Testing the harmonic approximation for a well with exponential walls

A particle on the line has H = −d²/dx² + V with V = 2e^(−4x) + (1/2)e^(2x) (ħ²/2m = 1). E₀ is its lowest energy. Let C be the estimate of E₀ from the harmonic approximation at the minimum of V. Prove or refute the claim E₀ ≥ C.

Bounds are rounded outwards (lower ones down, upper ones up), and in the proof C is rounded towards E₀. Gaps and percentages come from the rounded numbers as printed.

Put y = e^(−x) > 0, so that y′ = −y and V = 2y⁴ + 1/(2y²).

V has its least value 3/2 at y = √2/2, where its second derivative in x is 12. So C = 3/2 + √6 < 3.950.

For real W(x), integrating ‖ψ′ + Wψ‖² by parts gives H = A†A + U, with A = d/dx + W and U = V + W′ − W². As A†A ≥ 0, E₀ ≥ inf U, and a number lies under U if the difference can be written with no negative term. With W = ky² + by + a/y, U = (2 − k²)y⁴ − 2bky³ − (b² + 2k)y² − (2ak + b)y − 2ab + a/y + (1/2 − a²)/y², and inf U is largest near a = 0.707, b = −1.10 and k = −1.08. For W = −11y²/10 − 21y/20 + 7/(10y),
  W′ = 11y²/5 + 21y/20 + 7/(10y) and W² = 121y⁴/100 + 231y³/100 + 441y²/400 − 77y/50 − 147/100 + 49/(100y²)
  U = 79y⁴/100 − 231y³/100 + 439y²/400 + 259y/100 + 147/100 + 7/(10y) + 1/(100y²)
  y²(U − 21/5) = 79y⁶/100 − 231y⁵/100 + 439y⁴/400 + 259y³/100 − 273y²/100 + 7y/10 + 1/100 = (y − 3/5)²[(y − 3/2)²(79y²/100 + 224y/243 + 1/81) + 56y³/675 + 3409y²/32400] + 98y⁵/30375 + 36611y⁴/810000 ≥ 0
so E₀ ≥ 21/5 = 4.2. That exceeds C, so the claim is true here.

Upper bound. The mean energy of any trial state is at least E₀. Take ψ = φ = y^(7/2) e^(−5y), so that ψ′/φ = 5y − 7/2. Averaging over the normalized φ², ⟨yⁿ⁺¹⟩/⟨yⁿ⟩ = (n + 7)/10, so ⟨1/y²⟩ = 10/3, ⟨y⟩ = 7/10, ⟨y²⟩ = 14/25 and ⟨y⁴⟩ = 63/125. Then
  kinetic = ⟨25y² − 35y + 49/4⟩ = 14 − 49/2 + 49/4 = 7/4
  potential = ⟨2y⁴ + 1/(2y²)⟩ = 126/125 + 5/3 = 1003/375
and E₀ ≤ 7/4 + 1003/375 = 6637/1500 < 4.425.

So 4.200 ≤ E₀ ≤ 4.425, a gap of 7.9% of the zero-point energy (2.84). Numerically (uncertified) E₀ ≈ 4.3409. On the same scale the lower bound misses it by 5.0%, and the upper by 3.0%. C ≈ 3.9495 lies below the numerical E₀ by 14% of that scale.